Moment hierarchy for the spin-1/2 XY model on an eight-coordinated hexagonal net, J = (1, 1)

Spins 1/2 with Pauli matrices X, Y, Z sit on an infinite eight-coordinated hexagonal net. Its 3D cell has six sites (A1 to A6), and A2(0,0,1) is A2 shifted by (0,0,1) cells. Each cell's 24 bonds form two symmetry classes:
class 1, J₁ = 1: A1–A2, A1–A2(0,0,1), A1–A2(1,1,0), A1–A2(1,1,1), A3–A4, A3–A4(1,0,0), A3–A4(0,0,−1), A3–A4(1,0,−1), A5–A6, A5–A6(0,−1,0), A5–A6(0,0,1), A5–A6(0,−1,1) (making sheets)
class 2, J₂ = 1: A1–A4, A1–A4(1,2,0), A1–A5, A1–A5(−1,1,0), A2–A3, A2–A3(−1,1,0), A2–A6, A2–A6(−2,−1,0), A3–A6, A3–A6(−1,−2,0), A4–A5, A4–A5(−2,−1,0) (making sheets)
H = Σ J (XᵢXⱼ + YᵢYⱼ) counts each bond once. Bound the ground-state energy per site, e.

Bounds and proved ranges are rounded outwards (lower ends down, upper ends up). Gaps and percentages come from the printed numbers.

Let t₁, t₂ be the means of ⟨XX + YY⟩ over each class. Then e = 2t₁ + 2t₂. Averaged over spin rotations about z, a bond has ⟨XX⟩ = ⟨YY⟩ = t/2. Squares give a first bound. Products are symmetrized, so that anticommuting strings cancel, and a string outside H is bounded by ±1.
Call A1 site 0 and A2, A2(0,0,1), A2(1,1,0), A2(1,1,1), A4, A5, A5(−1,1,0), A4(1,2,0) sites 1 to 8, with T₁ = X₀X₁+X₀X₂+X₀X₃+X₀X₄+Y₀Y₁+Y₀Y₂+Y₀Y₃+Y₀Y₄ and T₂ = X₀X₅+X₀X₆+X₀X₇+X₀X₈+Y₀Y₅+Y₀Y₆+Y₀Y₇+Y₀Y₈. For V = 11.23 + T₁ + 0.96 T₂,
  0 ≤ V² = 126.1129 + 22.46 T₁ + 21.5616 T₂ + T₁² + 1.92 T₁T₂ + 0.9216 T₂².
On average T₁ = 4t₁, T₂ = 4t₂, T₁² ≤ 40, T₁T₂ ≤ 32 and T₂² ≤ 32 + 4t₂, so 89.84 t₁ + 89.9328 t₂ ≥ −257.0441.
Multiplying by 0.02224 gives e ≥ −5.71667 + R, with the remainder R = 0.00196 t₁ − 0.00011 t₂ (rounded away from zero). Since t₁ ≥ −2 and t₂ ≤ 2, R ≥ −0.00414. So e ≥ −5.7209.

Any state bounds e from above. These repeat a unit along the given cell vectors, perhaps with commuting or disjoint gates on top, so that interval arithmetic can evaluate them on the infinite lattice.
optimized unit | repeated by | e ≤
six unentangled spins | (1,0,0) (0,1,0) (0,0,1) | −3 + 10⁻⁶
six spins with 24 commuting gates exp(−iθSᶻSᶻ), one a bond, in local axes | (1,0,0) (0,1,0) (0,0,1) | −3.1209
one 12-site cluster | (1,0,0) (0,1,0) (0,0,2) | −3.0509
one 12-site cluster joined by three 4-site gates | (1,1,−1) (1,0,0) (0,1,1) | −3.0766

The matrix ⟨P†Q⟩ over any list of operators is positive semidefinite in every state. A ground state averaged over symmetries keeps its energy, so entries can be equated under translations and 24 point operations, and many vanish or coincide by spin symmetries and time reversal. Optimizing over the remaining entries, or moments, is a semidefinite program, whose dual certificate is verified in interval arithmetic. The list is centred on A1, with 1 included, and reach is the sum of an operator's sites' distances from the centre, in bonds. For example, with A1, A2, A4, A2(0,0,1) as sites 0 to 3, the matrix's real part includes
P \ Q | X₀ | X₁ | X₂ | iZ₀Y₂ | iZ₀Y₃
X₀ | 1 | (1/2)t₁ | (1/2)t₂ | (1/2)t₂ | (1/2)t₁
X₁ | (1/2)t₁ | 1 | ⟨X₁X₂⟩ | 0 | 0
X₂ | (1/2)t₂ | ⟨X₁X₂⟩ | 1 | −⟨Z₀Z₂⟩ | 0
iZ₀Y₂ | (1/2)t₂ | 0 | −⟨Z₀Z₂⟩ | 1 | ⟨X₁X₂⟩
iZ₀Y₃ | (1/2)t₁ | 0 | 0 | ⟨X₁X₂⟩ | 1

rung | operators added (how many) | moments | e ≥ | relative gap to −3.1209 | uncertified t₁, t₂ | seconds
1 | X, Y, Z to reach 1 (27); H's own bond strings to reach 1 (16) | 24 | −4.3900 | 41% | −1.41, −0.78 | <0.1
2 | X, Y, Z to reach 3 (549); H's own bond strings to reach 3 (124) | 1171 | −4.1277 | 32% | −1.41, −0.66 | 2
3 | other Pauli strings on bonds to reach 2 (70) | 1320 | −3.3099 | 6.1% | −1.12, −0.54 | 3
4 | H's own bond strings to reach 4 (180) | 1706 | −3.3098 | 6.1% | −1.12, −0.54 | 5

Starting from rung 3's −3.3099, each group of operators is either dropped or extended by one shell:
operators | e ≥ if dropped | next reach (how many) | moments | e ≥ if extended
X, Y, Z | −3.5682 | not run | – | –
H's own bond strings | −3.3523 | 4 (180) | 1706 | −3.3098
other Pauli strings on bonds | −4.1277 | not run | – | –
Dropping other Pauli strings on bonds costs most, 0.8178 or 433% of that rung's gap.

Rung 4 raises the −5.7209 worked out above to −3.3098, with a separate certificate that isn't printed. So −3.3098 ≤ e ≤ −3.1209, which is 0.1209 to 0.3098 below the unentangled state's −3. Minimizing and maximizing a mean under rung 3 and e ≤ −3.1209 bounds it too.
symmetry-averaged mean | rung 4, uncertified | best trial state | proved range
t₁ | −1.120 | −1.059 | −1.150 to −0.955
t₂ | −0.535 | −0.501 | −0.605 to −0.410
XX on A1–A6 (2 steps) | 0.257 | not run | −0.006 to 0.496
XX on A1–A1(1,1,0) (2 steps) | 0.515 | not run | 0.265 to 0.669
XX on A1–A4(0,1,0) (3 steps) | −0.251 | not run | −0.346 to 0.001
XX on A1–A4(1,0,0) (3 steps) | −0.251 | not run | −0.362 to −0.035

At other values of J₂, rung 3 and a state with commuting gates, its repeating unit and angles chosen afresh for each row, give these bounds, beside the rung's uncertified means:
J₂ | e ≥ | e ≤ | relative gap | t₁ | t₂ | XX on A1–A6
0.25 | −2.5263 | −2.3892 | 5.7% | −1.14 | −0.50 | 0.25
0.5 | −2.7830 | −2.6278 | 5.9% | −1.13 | −0.52 | 0.26
0.75 | −3.0443 | −2.8721 | 6.0% | −1.13 | −0.53 | 0.26
1.25 | −3.5792 | −3.3732 | 6.1% | −1.11 | −0.54 | 0.26
1.5 | −3.8522 | −3.6283 | 6.2% | −1.10 | −0.55 | 0.26
2 | −4.4084 | −4.1451 | 6.4% | −1.08 | −0.56 | 0.25